Moment hierarchy for the mixed-field Ising antiferromagnet on the ruby lattice, J = (1, 1), g = 3, h = 1

Spins 1/2 with Pauli matrices X, Y, Z sit on the infinite ruby lattice (3.4.6.4). Its 2D cell has six sites (A1 to A6), and A4(0,1) is A4 shifted by (0,1) cells. Each cell's twelve bonds form two symmetry classes:
class 1, J₁ = 1: A1–A3, A1–A6, A2–A4, A2–A5, A3–A6, A4–A5 (making triangles)
class 2, J₂ = 1: A1–A2, A1–A4(0,1), A2–A3(−1,0), A3–A5(0,1), A4–A6(−1,0), A5–A6 (making hexagons)
H = Σ J ZᵢZⱼ − h Σ Xᵢ − g Σ Zᵢ counts each bond once, with g = 3 and h = 1. Bound the ground-state energy per site, e.

Bounds and proved ranges are rounded outwards (lower ends down, upper ends up). Gaps and percentages come from the printed numbers.

Let z₁, z₂ be the means of ⟨ZZ⟩ over each class, x that of ⟨X⟩ over the sites and m that of ⟨Z⟩ over the sites. Then e = z₁ + z₂ − x − 3m. A site's X term anticommutes with its half of its bonds plus its Z term, of norm 5. Their squares add, so e ≥ −√(1² + 5²) ≥ −5.0991.

Any state bounds e from above. These repeat a unit along the given cell vectors, perhaps with commuting or disjoint gates on top, so that interval arithmetic can evaluate them on the infinite lattice.
optimized unit | repeated by | e ≤
18 unentangled spins | (1,1) (1,−2) | −1.9910
twelve spins with 24 commuting gates exp(−iθSᶻSᶻ), one a bond, in local axes | (1,0) (1,−2) | −2.0373
one 15-site and one 3-site cluster | (1,1) (1,−2) | −2.0438
one 15-site and one 3-site cluster joined by four 4-site and one 2-site gate | (1,1) (1,−2) | −2.0602

The matrix ⟨P†Q⟩ over any list of operators is positive semidefinite in every state. A ground state averaged over symmetries keeps its energy, so entries can be equated under translations and 12 point operations, and many vanish or coincide by spin symmetries and time reversal. Optimizing over the remaining entries, or moments, is a semidefinite program, whose dual certificate is verified in interval arithmetic. The list is centred on A1, with 1 included, and reach is the sum of an operator's sites' distances from the centre, in bonds. For example, with A1, A3, A2, A6 as sites 0 to 3, the matrix's real part includes
P \ Q | Z₀ | Z₁ | Z₂ | Z₃ | iY₀
Z₀ | 1 | z₁ | z₂ | z₁ | x
Z₁ | z₁ | 1 | ⟨Z₁Z₂⟩ | z₁ | 0
Z₂ | z₂ | ⟨Z₁Z₂⟩ | 1 | ⟨Z₂Z₃⟩ | 0
Z₃ | z₁ | z₁ | ⟨Z₂Z₃⟩ | 1 | 0
iY₀ | x | 0 | 0 | 0 | 1

rung | operators added (how many) | moments | e ≥ | relative gap to −2.0602 | uncertified z₁, z₂, x, m | seconds
1 | X, Y, Z to reach 1 (15); H's own bond strings to reach 1 (4) | 33 | −2.1646 | 5.1% | −0.15, −0.24, 0.66, 0.37 | <0.1
2 | X, Y, Z to reach 2 (39); H's own bond strings to reach 2 (5) | 101 | −2.1429 | 4.0% | −0.16, −0.24, 0.64, 0.37 | <0.1
3 | other Pauli strings on bonds to reach 2 (40) | 303 | −2.0992 | 1.9% | −0.09, −0.16, 0.67, 0.39 | 0.2
4 | products of spins two steps apart to reach 2 (117) | 1230 | −2.0896 | 1.4% | −0.08, −0.14, 0.67, 0.40 | 2
5 | X, Y, Z to reach 3 (75); H's own bond strings to reach 6 (38); products of spins two steps apart to reach 3 (171); three-spin products to reach 2 (162) | 6398 | −2.0816 | 1.0% | −0.07, −0.13, 0.68, 0.40 | 91
Three-spin products live on connected triples.

Starting from rung 4's −2.0896, each group of operators is either dropped or extended by one shell, and the extensions' gains were used to choose rung 5:
operators | e ≥ if dropped | next reach (how many) | moments | e ≥ if extended
X, Y, Z | −2.0939 | 3 (75) | 1948 | −2.0855
H's own bond strings | −2.0899 | 3 (15) | 1411 | −2.0891
other Pauli strings on bonds | −2.1001 | 3 (120) | 2704 | −2.0857
products of spins two steps apart | −2.0992 | 3 (171) | 1760 | −2.0878
three-spin products | absent | 2 (162) | 1300 | −2.0878
Dropping other Pauli strings on bonds costs most, 0.0105 or 36% of that rung's gap. Of the extensions that were run, that of X, Y, Z gains most, 0.0041 or 14% of that rung's gap.

Rung 5 raises the −5.0991 found by hand to −2.0816, with a separate certificate that isn't printed. So −2.0816 ≤ e ≤ −2.0602, which is 0.0692 to 0.0906 below the unentangled state's −1.9910. Diagonalizing 12 sites with periods (1,0) (1,−2) gives an uncertified −2.0635. Minimizing and maximizing a mean under rung 4 and e ≤ −2.0602 bounds it too.
symmetry-averaged mean | rung 5, uncertified | best trial state | proved range
z₁ | −0.066 | −0.049 | −0.231 to 0.121
z₂ | −0.126 | −0.107 | −0.356 to 0.095
x | 0.676 | 0.673 | not run
m | 0.405 | 0.411 | 0.293 to 0.515
ZZ on A1–A5 (2 steps) | 0.320 | not run | 0.188 to 0.500
ZZ on A1–A4 (2 steps) | 0.266 | not run | 0.083 to 0.378
ZZ on A1–A5(1,0) (3 steps) | −0.022 | not run | −0.383 to 0.486
ZZ on A1–A5(−1,1) (3 steps) | −0.037 | not run | not run
ZZ on A1–A2(1,−1) (4 steps) | 0.280 | not run | not run

At other values of g, rung 4 and a state with commuting gates, its repeating unit and angles chosen afresh for each row, give these bounds, beside the rung's uncertified means:
g | e ≥ | e ≤ | relative gap | z₁ | z₂ | x | m | ZZ on A1–A5
0 | −1.5781 | −1.5438 | 2.2% | −0.31 | −0.76 | 0.51 | 0.00 | 0.30
1 | −1.6219 | −1.5798 | 2.7% | −0.30 | −0.67 | 0.55 | 0.09 | 0.30
2 | −1.7804 | −1.7275 | 3.1% | −0.25 | −0.46 | 0.61 | 0.23 | 0.29
4 | −2.6084 | −2.5923 | 0.62% | 0.33 | 0.32 | 0.69 | 0.64 | 0.45
5 | −3.3493 | −3.3476 | 0.051% | 0.66 | 0.66 | 0.55 | 0.82 | 0.68
7 | −5.1586 | −5.1585 | 0.0019% | 0.91 | 0.91 | 0.30 | 0.95 | 0.91